CH₃⁸⁺ as a rectangle, lowest π state: a lower bound from the local energy of a combination of Slater functions

An electron moves around these fixed nuclei, with positions (x, y, z) in bohr:
  1: charge 6 at (0.01, 0.007, 0)
  2: charge 1 at (0.01, −0.793, 0)
  3: charge 1 at (−1.11, 0.007, 0)
  4: charge 1 at (−1.11, −0.793, 0)
E is the lowest level that is odd in z. In atomic units, without the constant repulsion between the nuclei, H = −∇²/2 + V, where V is the sum over the nuclei of −(charge)/(distance from the nucleus). The lowest such state is χ = z times a positive function, as it has no nodes beyond those that its symmetry forces. Since ∇²χ = 0, ∇²(χf) = χΔf, where Δf = ∇²f + 2∇χ·∇f/χ.
A variational calculation with many Gaussians gives E ≈ −7.015 (computed). The task is to prove a lower bound without a basis set.

Terms that are alike share a coefficient, and are written as sums:
  Σ is over all the nuclei
  Σ_A is over nucleus 1
  Σ_D is over nucleus 4
  Σ_K is over the pair (1, 2), 0.80 apart
  Σ_L is over the pair (3, 4), 0.80 apart
  Σ_M is over the pair (1, 3), 1.1 apart
  Σ_O is over the pair (1, 4), 1.4 apart
  Σ_P is over the pair (2, 3), 1.4 apart
Inside a sum, a is the electron's distance from the first nucleus and b from the second. So |∇a| = 1 and Δa = 4/a, and c = ∇a·∇b is the cosine of the angle between the directions to the two nuclei. Also r² = x² + y² + z².

For a positive function P, which may have cusps but no kink across a surface, the local energy of φ = χP is
  W = Hφ/φ = V − ΔP/(2P).
For any state ψ of this symmetry, integration by parts gives ⟨ψ|H − W|ψ⟩ = ∫|∇ψ − ψ∇φ/φ|²/2 ≥ 0, so E ≥ inf W (Barta's inequality). If P is a linear combination of fixed functions, W ≥ a given bound is one linear constraint on the coefficients for each point, so the best bound comes from linear programs, and needs no integrals. Only a few constraints are active. Adding a multiple of f to P changes W at the rate ((V − W)f − Δf/2)/P. The sum of these rates, weighted by the active constraints' Lagrange multipliers, is the rate at which the best bound starts to change, so it gives the coefficient's sign. The exception is an f that outgrows P far away, as a negative coefficient would then make P negative. Limits are for ε → 0⁺. Where W diverges, the constraint is that its leading coefficient is not negative, and the rates are those of that coefficient. The rates use the printed coefficients. Multipliers and optimized values are only computed. The multipliers add up to 1, apart from those where W diverges, and negligible ones are left out. “Proved” means that P > 0 and W ≥ the bound were verified for all configurations by interval arithmetic on boxes, with 1/r as a coordinate far away, and with each pole bounded through its coefficient. Proved bounds are rounded down, and the gaps and their percentages come from the bounds and E as printed.

Far away, W tends to −k²/2 if P falls off as exp(−kr), so the bound can only approach E if k ≤ √(−2E) ≈ 3.75. Start with equal orbitals on all the nuclei, P = Σ(exp(−3.5a)). At a nucleus, W has a pole with coefficient 7/P minus the charge. For one nucleus of each kind:
  nucleus 1: P ≈ 1.089, coefficient 0.428
  nucleus 2: P ≈ 1.089, coefficient 5.428
  nucleus 3: P ≈ 1.089, coefficient 5.428
  nucleus 4: P ≈ 1.089, coefficient 5.428
No pole is negative, and E ≥ −11 is proved, which leaves a gap of 4.0 to the computed E. W is lowest at (−0.3, −0.2, 0), 0.37 from nucleus 1, which is constraint (1).

Each new term comes from a scan of simple ones, with exponents and constants sized from the variational calculation. Every candidate in turn is added, with all the coefficients roughly optimized, and is set aside if that fails or makes them very large. One of the rest is picked by how close its bound comes to the computed E, with a penalty for a long formula. The other candidates shown are sampled afterwards, favouring those that gain, but leaving out any that beat it or nearly tie. Pairs of the candidates shown are tried too, though some may be skipped. A pair is kept only if it looks clearly better than those tried that include the term picked and have no tiny coefficient. The search also tries dropping a term that it added earlier. These tries are reported only when they are adopted.

Round 1. About 210 candidates are tried for a term βf, including these:
  f = Σ_O(exp(−3.5a)/(2 + b)), Δf = Σ_O((−14/(a(2 + b)) + 12.25/(2 + b) − 4/(b(2 + b)²) + 7c/(2 + b)² + 2/(2 + b)³) exp(−3.5a)).
  f = Σ_O((a + b)² exp(−1.75a − 1.75b)), Δf = Σ_O((8(a + b)/a − 7(a + b)²/a + 8(a + b)/b − 7(a + b)²/b + 4(1 + c) − 14(1 + c)(a + b) + 6.125(1 + c)(a + b)²) exp(−1.75a − 1.75b)). It outgrows P far away, so β ≥ 0.
  f = Σ_M(exp(−3.5a)/(0.5 + b)), Δf = Σ_M((−14/(a(0.5 + b)) + 12.25/(0.5 + b) − 4/(b(0.5 + b)²) + 7c/(0.5 + b)² + 2/(0.5 + b)³) exp(−3.5a)).
  f = Σ_L((a − b)² exp(−1.75a − 1.75b)), Δf = Σ_L((8(a − b)/a − 7(a − b)²/a − 8(a − b)/b − 7(a − b)²/b + 4(1 − c) + 6.125(1 + c)(a − b)²) exp(−1.75a − 1.75b)).
With all the coefficients optimized again:
  f | rate at (1) | best β | bound
  Σ_O(exp(−3.5a)/(2 + b)) | 1.1 | 55 | −7.8
  Σ_O((a + b)² exp(−1.75a − 1.75b)) | −2.5 | no gain (meaning under about 1% of what is left to gain)
  Σ_M(exp(−3.5a)/(0.5 + b)) | 3.1 | 8.2 | −8.3
  Σ_L((a − b)² exp(−1.75a − 1.75b)) | −0.068 | −5.0 | −10.7
Keep Σ_O(exp(−3.5a)/(2 + b)), so that P = Σ(exp(−3.5a)) + β Σ_O(exp(−3.5a)/(2 + b)).
With β = 50, E ≥ −7.76 is proved, which leaves a gap of 0.75.
At the optimum, the active constraint is:
  (1) (−0.6, −0.4, 0.9), 1.1 from nuclei 3 and 4: multiplier 1

Round 2. About 210 candidates are tried for a term γf, including these:
  f = Σ_O((a − b)² exp(−1.75a − 1.75b)), Δf = Σ_O((8(a − b)/a − 7(a − b)²/a − 8(a − b)/b − 7(a − b)²/b + 4(1 − c) + 6.125(1 + c)(a − b)²) exp(−1.75a − 1.75b)).
  f = Σ_A(exp(−3.5a)/(2 + a)), Δf = Σ_A((−14/(a(2 + a)) + 12.25/(2 + a) − 4/(a(2 + a)²) + 7/(2 + a)² + 2/(2 + a)³) exp(−3.5a)).
  f = Σ_O(b exp(−3.5a)), Δf = Σ_O((4/b − 14b/a + 12.25b − 7c) exp(−3.5a)). It outgrows P far away, so γ ≥ 0.
  f = Σ_M(a exp(−3.5b)), Δf = Σ_M((4/a − 14a/b + 12.25a − 7c) exp(−3.5b)). It outgrows P far away, so γ ≥ 0.
  f = Σ_L(exp(−1.75a − 3.5b)), Δf = Σ_L((−7/a − 14/b + 3.0625(5 + 4c)) exp(−1.75a − 3.5b)).
  f = Σ_P(b² exp(−3.5a)), Δf = Σ_P((10 − 14b²/a + 12.25b² − 14bc) exp(−3.5a)). It outgrows P far away, so γ ≥ 0.
  f = Σ_K((a² − b²) exp(−6a)), Δf = Σ_K((−48a + 24b²/a + 36a² − 36b² + 24bc) exp(−6a)).
With all the coefficients optimized again:
  f | rate at (1) | best γ | bound
  Σ_O((a − b)² exp(−1.75a − 1.75b)) | −0.078 | −1.5 | −7.66
  Σ_A(exp(−3.5a)/(2 + a)) | −0.013 | −7.3 | −7.64
  Σ_O(b exp(−3.5a)) | −0.053 | no gain
  Σ_M(a exp(−3.5b)) | 0.011 | no gain
  Σ_L(exp(−1.75a − 3.5b)) | −0.024 | −1.3 | −7.73
  Σ_P(b² exp(−3.5a)) | −0.16 | no gain
  Σ_K((a² − b²) exp(−6a)) | 0.0088 | 3.1 | −7.73
Keep Σ_A(exp(−3.5a)/(2 + a)), so that P = Σ(exp(−3.5a)) + β Σ_O(exp(−3.5a)/(2 + b)) + γ Σ_A(exp(−3.5a)/(2 + a)).
With γ = −7 and β = 40, E ≥ −7.65 is proved, which leaves a gap of 0.64.
At the optimum, the active constraint is:
  (1) (0.4, −0.4, 0), 0.55 from nucleus 2: multiplier 1

Round 3. So far k = 3.5. Try other values in P = Σ(exp(−ka)) + β Σ_O(exp(−ka)/(2 + b)) + γ Σ_A(exp(−ka)/(2 + a)), optimizing the coefficients for each:
  k = 2.6: set aside (meaning that the optimization failed, or made a coefficient far larger)
  k = 2.9: set aside
  k = 3.2: set aside
  k = 3.5: −7.64
  k = 3.7: set aside
So k stays at 3.5.

Round 4. About 210 candidates are tried for a term δf, including these:
  f = Σ_K(a exp(−3.5b)), Δf = Σ_K((4/a − 14a/b + 12.25a − 7c) exp(−3.5b)). It outgrows P far away, so δ ≥ 0.
  f = Σ_A(a³ exp(−3.5a)), Δf = Σ_A((18a − 35a² + 12.25a³) exp(−3.5a)). It outgrows P far away, so δ ≥ 0.
  f = Σ_M(b exp(−3.5a)), Δf = Σ_M((4/b − 14b/a + 12.25b − 7c) exp(−3.5a)). It outgrows P far away, so δ ≥ 0.
  f = Σ_K(exp(−3.5a)/(2 + b)), Δf = Σ_K((−14/(a(2 + b)) + 12.25/(2 + b) − 4/(b(2 + b)²) + 7c/(2 + b)² + 2/(2 + b)³) exp(−3.5a)).
  f = Σ_K((b − a) exp(−3.5b)), Δf = Σ_K((−4/a + 4/b − 21 + 14a/b − 12.25a + 12.25b + 7c) exp(−3.5b)).
With all the coefficients optimized again:
  f | rate at (1) | best δ | bound
  Σ_K(a exp(−3.5b)) | −0.33 | no gain
  Σ_A(a³ exp(−3.5a)) | −0.16 | no gain
  Σ_M(b exp(−3.5a)) | 0.19 | 0.65 | −7.55
  Σ_K(exp(−3.5a)/(2 + b)) | 0.055 | 3.0 | −7.56
  Σ_K((b − a) exp(−3.5b)) | 0.34 | 0.78 | −7.52
Keep Σ_K((b − a) exp(−3.5b)), so that P = Σ(exp(−3.5a)) + β Σ_O(exp(−3.5a)/(2 + b)) + γ Σ_A(exp(−3.5a)/(2 + a)) + δ Σ_K((b − a) exp(−3.5b)).
With δ = 0.7, γ = −20 and β = 67, E ≥ −7.53 is proved, which leaves a gap of 0.52.
At the optimum, the active constraints are:
  (1) (−0.6, −0.3, 1.2), 1.3 from nucleus 3: multiplier 0.91
  (2) (0.3, 0.1, 0), 0.30 from nucleus 1: multiplier 0.09
  (3) (0.01 + ε, −0.793, 0), on nucleus 2: the coefficient of 1/ε in W, multiplier 0.0049

Round 5. About 210 candidates are tried for a term ηf, including these:
  f = Σ_D(a² exp(−3.5a)), Δf = Σ_D((10 − 28a + 12.25a²) exp(−3.5a)). It outgrows P far away, so η ≥ 0.
  f = Σ_O(exp(−3a − 3b)), Δf = Σ_O((−12/a − 12/b + 18 + 18c) exp(−3a − 3b)).
  f = Σ_A(a exp(−3.5a)), Δf = Σ_A((4/a − 21 + 12.25a) exp(−3.5a)). It outgrows P far away, so η ≥ 0.
  f = Σ_M(a² exp(−3.5b)), Δf = Σ_M((10 − 14a²/b + 12.25a² − 14ac) exp(−3.5b)). It outgrows P far away, so η ≥ 0.
  f = Σ_O(exp(−3.5a)/(0.5 + b)), Δf = Σ_O((−14/(a(0.5 + b)) + 12.25/(0.5 + b) − 4/(b(0.5 + b)²) + 7c/(0.5 + b)² + 2/(0.5 + b)³) exp(−3.5a)).
  f = Σ_L(exp(−0.7a − 2.8b)), Δf = Σ_L((−2.8/a − 11.2/b + 0.49(17 + 8c)) exp(−0.7a − 2.8b)).
With all the coefficients optimized again:
  f | rates at (1), (2), (3) | weighted sum | best η | bound
  Σ_D(a² exp(−3.5a)) | 0.25, −0.031, −0.021 | 0.22 | 0.32 | −7.49
  Σ_O(exp(−3a − 3b)) | −0.0067, −0.0065, −0.0027 | −0.0067 | −6.7 | −7.47
  Σ_A(a exp(−3.5a)) | 0.11, −0.22, −0.042 | 0.080 | 2.0 | −7.42
  Σ_M(a² exp(−3.5b)) | 0.10, −0.0084, −0.0044 | 0.090 | 0.15 | −7.51
  Σ_O(exp(−3.5a)/(0.5 + b)) | −0.015, 0.046, −0.032 | −0.0097 | −11 | −7.44
  Σ_L(exp(−0.7a − 2.8b)) | 0.016, −0.015, −0.014 | 0.013 | no gain
Keep Σ_A(a exp(−3.5a)), so that P = Σ(exp(−3.5a)) + β Σ_O(exp(−3.5a)/(2 + b)) + γ Σ_A(exp(−3.5a)/(2 + a)) + δ Σ_K((b − a) exp(−3.5b)) + η Σ_A(a exp(−3.5a)).
With η = 2, δ = 0.76, γ = −8 and β = 40.1, E ≥ −7.43 is proved, which leaves a gap of 0.42.

So far, P = Σ(exp(−3.5a)) + 40.1 Σ_O(exp(−3.5a)/(2 + b)) − 8 Σ_A(exp(−3.5a)/(2 + a)) + 0.76 Σ_K((b − a) exp(−3.5b)) + 2 Σ_A(a exp(−3.5a))
gives E ≥ −7.43. The gap is 5.9% of the binding energy, −E.

The search went further. Those steps are left out, as each gained little or was not proved, but they did lead to a better bound. The best one proved is E ≥ −7.38, which leaves a gap of 0.37, and comes from
  P = Σ(exp(−3.5a)) + 20 Σ_O(exp(−3.5a)/(2 + b)) − Σ_A(exp(−3.5a)/(2 + a)) + 0.79 Σ_K((b − a) exp(−3.5b)) + 1.3 Σ_A(a exp(−3.5a)) − 2.5 Σ_M((a − b)² exp(−1.75a − 1.75b)).